Stark shift of 3-aminothiophene at 15 kV/cm

Treat 3-aminothiophene (SMILES Nc1ccsc1) as a rigid rotor with principal axes a, b and c, ignoring nuclear spin and any torsion or inversion (whose tunnelling can average away a component of a real dipole). Its calculated dipole (B3LYP/def2-SVPD) is 1.55 D along the a axis, 0.21 D along the b axis and 1 D along the c axis. With no angular momentum about the field, a state is a function of the field's direction n = (x, y, z) in the frame (a, b, c). In GHz, with its rounded rotational constants, a coupling of 0.5034 per D·kV/cm and L = −i n×∇ on the unit sphere,

H = 7.08 L_x² + 2.49 L_y² + 1.85 L_z² − 11.7x − 1.6y − 7.6z.

Bound its lowest eigenvalue E, and how well 15 kV/cm orients the dipole. All claims are about this model, not about experiment.

Bounds, including derived ones and any figure marked "at least", are rounded outwards (lower ones down, upper ones up), and the field term's minimum is rounded down. Gaps and percentages come from the printed bounds.

The field term alone gives E ≥ −14.0432. To use the kinetic energy, take Barta's bound E ≥ min Hψ/ψ with ψ = exp(k·n). The linear part of this local energy is (4.34k_x − 11.7)x + (8.93k_y − 1.6)y + (9.57k_z − 7.6)z, and the rest is −7.08(n×k)_x² − 2.49(n×k)_y² − 1.85(n×k)_z². Cancelling the linear part, with k ≈ (2.7, 0.179, 0.794), proves E ≥ −20.2, worse than before. The better choice k = (1.24, 0.11, 0.513) has

Hψ/ψ ≈ −6.3184x − 0.6177y − 2.6906z − 0.6777x² + 0.5047xy + 3.1679xz − 4.7078y² + 0.799yz − 3.9143z².

Add 4.94(x² + y² + z² − 1), which is zero, and complete the squares:

4.262(x + 0.0592y + 0.3716z − 0.7412)² + 0.2173(y + 1.407z − 0.5607)² + 0.006817(z + 0.02037)² − 7.3499.

Done in exact fractions, this gives E ≥ −7.350.

From above, k = (1.5, 0.13, 0.58) has |⟨n⟩| = coth 2|k| − 1/(2|k|) = 0.693263, with |k| = 1.61347, and energy (0.693263/1.61347)(2.17·1.5² + 4.465·0.13² + 4.785·0.58² − 11.7·1.5 − 1.6·0.13 − 7.6·0.58). Hence E ≤ −6.702.

For a convergent ladder, keep the spherical harmonics up to J, and within the rest replace the field term by its minimum, about −14.0432. That lowers H and leaves only shell J + 1 coupled; higher shells lie above 1.85(J + 2)(J + 3) − 14.0432. At J = 0 the coupled levels solve E = −11.7²/[3(−9.70 − E)] − 1.6²/[3(−5.11 − E)] − 7.6²/[3(−4.47 − E)], and the bound is the least of all these.

J | lower | Ritz (upper) | gap/|E| | time
0 | −14 | 0 | 208% | 7 ms
1 | −8.3 | −5.8 | 37% | 6 ms
2 | −6.779 | −6.681 | 1.5% | 7 ms
3 | −6.7416 | −6.7396 | 0.030% | 7 ms
4 | −6.741082 | −6.741064 | 0.00027% | 8 ms
5 | −6.7410786 | −6.7410784 | 3.0×10⁻⁶% | 10 ms

So the exponentials miss E by 9.0% from below and 0.58% from above, and the ladder passes them at J = 2 and J = 3. Second-order perturbation theory, −(11.7²/4.34 + 1.6²/8.93 + 7.6²/9.57)/3 = −12.62, is too low by at least 5.8. Harmonic libration about the field, with quanta 8.298 and 9.886, gives half their sum less 14.0432, or −4.951, too high by at least 1.7. Taken alone, the dipole along a gives [−5.7182, −5.7181], the dipole along b gives [−0.094872, −0.094871] and the dipole along c gives [−1.7861, −1.7860]; their sum is too low by at least 0.85.

E is concave in the field, and its slope against the relative field is −√(11.7² + 1.6² + 7.6²)⟨cos⟩, for the angle between dipole and field. At 14.85 and 15.15 kV/cm it is at least −6.64589 and −6.8365, against at most −6.74107 midway. So (−6.64589 + 6.74107)/0.01 ≤ √(11.7² + 1.6² + 7.6²)⟨cos⟩ ≤ (−6.74107 + 6.8365)/0.01, and for 3-aminothiophene ⟨cos⟩ lies in [0.6777, 0.6796]. The last Ritz state has ⟨n⟩ = (0.643, 0.056, 0.252), uncertified, for a dipole along (0.833, 0.114, 0.541). The next eigenvalue of this H, 4.34 above E without a field, lies in [3.301913, 3.301919] by the last row's matrices, which is 10.0429 to 10.0430 above it.

Gaps and ratios use the printed bounds unless stated. Intermediate decimals and uncertified values are each rounded from full precision. The comparisons with E use the table's best bounds, which are tighter than the worked exponentials'.